Effective mass along ∇x from the ground state's density, in a hexagonal lattice with space group P6̄

In the infinite continuum, H = −∇² + (∇²√ρ)/√ρ has ground state √ρ, where

ρ = 1 − 0.4 C₁ − 0.15 C₂ + 0.15 C₃
C₁ = cos z
C₂ = [sin x − sin y − sin(x − y)] cos z
C₃ = sin(2x − y) − sin(x − 2y) − sin(x + y)

The coordinates are the phases of the reciprocal basis vectors, in which ∇² = ∂x² + ∂x∂y + ∂y² + 0.25∂z². For small k along ∇x the lowest band is φ|k|². Bound φ = m/m*, which is also a mean-field condensate's superfluid fraction at this density.

Bounds and percentage ranges are rounded outwards (lower limits down, upper ones up). Percentages come from the printed numbers.

For periodic u, the state √ρ exp(iκ(x + u)) has energy κ²J, where J = ⟨ρ|∇(x + u)|²⟩ is a mean over the cell. The best u is exact to order κ², so φ = min J. Subdividing the cell proves 0.16 ≤ ρ ≤ 1.84, so φ ≥ 0.16. By Cauchy–Schwarz, any conserved current also gives a lower bound. A uniform one gives φ ≥ 1/⟨1/ρ⟩ ≥ 0.82. At fixed x, ρ averages to 1, so no u(x) improves on φ ≤ 1.

Any u has a residual r = ∇·ρ∇(x + u), and correcting it would lower J by exactly ⟨r (−∇·ρ∇)⁻¹ r⟩. Replacing ρ there by its extremes puts the minimum between J − R/0.16 and J − R/1.84, where R = ⟨r (−∇²)⁻¹ r⟩. These 43 waves are needed, with −∇²f = tf:

wave | t | mean square
f₁ = cos x cos z | 1.25 | 1/4
f₂ = cos(x − y) cos z | 1.25 | 1/4
f₃ = cos y cos z | 1.25 | 1/4
f₄ = cos(2x − y) | 3 | 1/2
f₅ = cos(x + y) | 3 | 1/2
f₆ = cos x | 1 | 1/2
f₇ = sin x | 1 | 1/2
f₈ = cos(x − y) | 1 | 1/2
f₉ = sin(x − y) | 1 | 1/2
f₁₀ = sin y | 1 | 1/2
f₁₁ = sin x cos z | 1.25 | 1/4
f₁₂ = sin(x − y) cos z | 1.25 | 1/4
f₁₃ = sin y cos z | 1.25 | 1/4
f₁₄ = cos x cos 2z | 2 | 1/4
f₁₅ = sin x cos 2z | 2 | 1/4
f₁₆ = cos(x − y) cos 2z | 2 | 1/4
f₁₇ = sin(x − y) cos 2z | 2 | 1/4
f₁₈ = sin y cos 2z | 2 | 1/4
f₁₉ = sin(2x − y) | 3 | 1/2
f₂₀ = sin(x + y) | 3 | 1/2
f₂₁ = sin(x − 2y) | 3 | 1/2
f₂₂ = cos(2x − y) cos z | 3.25 | 1/4
f₂₃ = cos(x + y) cos z | 3.25 | 1/4
f₂₄ = sin 2x | 4 | 1/2
f₂₅ = sin(2x − y) cos 2z | 4 | 1/4
f₂₆ = sin(2x − 2y) | 4 | 1/2
f₂₇ = sin(x + y) cos 2z | 4 | 1/4
f₂₈ = sin(x − 2y) cos 2z | 4 | 1/4
f₂₉ = sin 2x cos z | 4.25 | 1/4
f₃₀ = sin(2x − 2y) cos z | 4.25 | 1/4
f₃₁ = sin 2y cos z | 4.25 | 1/4
f₃₂ = sin 2x cos 2z | 5 | 1/4
f₃₃ = sin(2x − 2y) cos 2z | 5 | 1/4
f₃₄ = sin(3x − y) cos z | 7.25 | 1/4
f₃₅ = sin(3x − 2y) cos z | 7.25 | 1/4
f₃₆ = sin(2x + y) cos z | 7.25 | 1/4
f₃₇ = sin(2x − 3y) cos z | 7.25 | 1/4
f₃₈ = sin(x + 2y) cos z | 7.25 | 1/4
f₃₉ = sin 3x | 9 | 1/2
f₄₀ = sin(3x − 3y) | 9 | 1/2
f₄₁ = sin 3y | 9 | 1/2
f₄₂ = sin(4x − 2y) | 12 | 1/2
f₄₃ = sin(2x + 2y) | 12 | 1/2

∇x·∇C₁ = 0, ∇x·∇C₂ = f₁ − 0.5 f₂ − 0.5 f₃ and ∇x·∇C₃ = 1.5 f₄ − 1.5 f₅. So u = 0 has r = −0.15 f₁ + 0.075 f₂ + 0.075 f₃ + 0.225 f₄ − 0.225 f₅ and R = 0.15²×(1/4)/1.25 + 0.075²×(1/4)/1.25 + 0.075²×(1/4)/1.25 + 0.225²×(1/2)/3 + 0.225²×(1/2)/3 ≈ 0.02363, giving 0.852 ≤ φ ≤ 0.988. Next vary u in f₁, f₂, f₄ and f₅.

−∇·(C₁∇f₁) = (1/2) f₆ + (3/4) f₁₄
−∇·(C₂∇f₁) = (1/8) f₉ + (1/8) f₁₀ + (1/4) f₁₇ + (1/4) f₁₈ − (3/8) f₁₉ − (3/8) f₂₀ + (1/2) f₂₄ − (1/2) f₂₅ − (1/2) f₂₇ + (5/8) f₃₂
−∇·(C₃∇f₁) = −(1/8) f₁₂ + (1/8) f₁₃ − (5/8) f₃₀ + (5/8) f₃₁ + (11/8) f₃₄ − (11/8) f₃₆
−∇·(C₁∇f₂) = (1/2) f₈ + (3/4) f₁₆
−∇·(C₂∇f₂) = −(1/8) f₇ + (1/8) f₁₀ − (1/4) f₁₅ + (1/4) f₁₈ + (3/8) f₁₉ + (3/8) f₂₁ + (1/2) f₂₅ − (1/2) f₂₆ + (1/2) f₂₈ − (5/8) f₃₃
−∇·(C₃∇f₂) = −(1/8) f₁₁ − (1/8) f₁₃ − (5/8) f₂₉ − (5/8) f₃₁ + (11/8) f₃₅ − (11/8) f₃₇
−∇·(C₁∇f₄) = 3 f₂₂
−∇·(C₂∇f₄) = (3/4) f₁₁ − (3/4) f₁₂ − (3/2) f₂₉ + (3/2) f₃₀ + (9/4) f₃₄ − (9/4) f₃₅
−∇·(C₃∇f₄) = (3/4) f₂₀ + (3/4) f₂₁ − (9/4) f₃₉ − (9/4) f₄₀ + 3 f₄₂
−∇·(C₁∇f₅) = 3 f₂₃
−∇·(C₂∇f₅) = (3/4) f₁₁ − (3/4) f₁₃ − (3/2) f₂₉ + (3/2) f₃₁ + (9/4) f₃₆ − (9/4) f₃₈
−∇·(C₃∇f₅) = −(3/4) f₁₉ + (3/4) f₂₁ + (9/4) f₃₉ + (9/4) f₄₁ − 3 f₄₃

With coefficients c₁, c₂, c₄ and c₅, J = 1 + 0.075 c₁ − 0.0375 c₂ − 0.225 c₄ + 0.225 c₅ + 0.3125 c₁² + 0.3125 c₂² + 1.5 c₄² + 1.5 c₅². Near its minimum, u = −0.12 f₁ + 0.06 f₂ + 0.07 f₄ − 0.07 f₅ has J ≈ 0.9776 and
r = 0.075 f₃ + 0.015 f₄ − 0.015 f₅ − 0.024 f₆ − 0.001125 f₇ + 0.012 f₈ − 0.00225 f₉ − 0.001125 f₁₀ + 0.001125 f₁₁ − 0.010125 f₁₂ + 0.01125 f₁₃ − 0.036 f₁₄ − 0.00225 f₁₅ + 0.018 f₁₆ − 0.0045 f₁₇ − 0.00225 f₁₈ + 0.00225 f₁₉ − 0.001125 f₂₀ + 0.003375 f₂₁ + 0.084 f₂₂ − 0.084 f₂₃ − 0.009 f₂₄ + 0.0135 f₂₅ − 0.0045 f₂₆ + 0.009 f₂₇ + 0.0045 f₂₈ + 0.005625 f₂₉ + 0.0045 f₃₀ + 0.001125 f₃₁ − 0.01125 f₃₂ − 0.005625 f₃₃ + 0.048375 f₃₄ − 0.036 f₃₅ − 0.048375 f₃₆ + 0.012375 f₃₇ + 0.023625 f₃₈ + 0.04725 f₃₉ + 0.023625 f₄₀ + 0.023625 f₄₁ − 0.0315 f₄₂ − 0.0315 f₄₃.
Then R ≈ 0.00345 (its largest parts being 33% from f₃, 16% from f₂₂ and 16% from f₂₃), so 0.956 ≤ φ ≤ 0.976. The best u has the symmetry of ∇x·∇ρ, and all such waves up to a cutoff give:

symmetrized waves in u | J ≤ | φ ≥ | φ ≤ | width/(1 − φ) | time
27 with t ≤ 3 | 0.976 | 0.963 | 0.975 | 44% | 5 ms
70 with t ≤ 5 | 0.9740 | 0.9689 | 0.9736 | 17% | 5 ms
168 with t ≤ 9.25 | 0.9731 | 0.9718 | 0.9730 | 4.4% | 7 ms
350 with t ≤ 16 | 0.97282 | 0.97248 | 0.97279 | 1.1% | 23 ms

So 1.02797 ≤ m*/m ≤ 1.02830. Second order in ρ − 1 gives 1 − 0.02363, which is provably too high, by 13% to 15% of 1 − φ. Along ∇z, φ lies in [0.9110, 0.9111], so that direction is heavier.

Changing the modulation gives:

ρ | second order | certified φ
1 − 0.2 C₁ − 0.075 C₂ + 0.075 C₃ | 0.9941 | [0.9939, 0.9940]
1 − 0.15 C₂ + 0.15 C₃ | 0.9764 | [0.9756, 0.9757]
1 − 0.4 C₁ + 0.15 C₃ | 0.9831 | [0.9810, 0.9812]
1 − 0.4 C₁ − 0.15 C₂ | 0.9933 | [0.9922, 0.9923]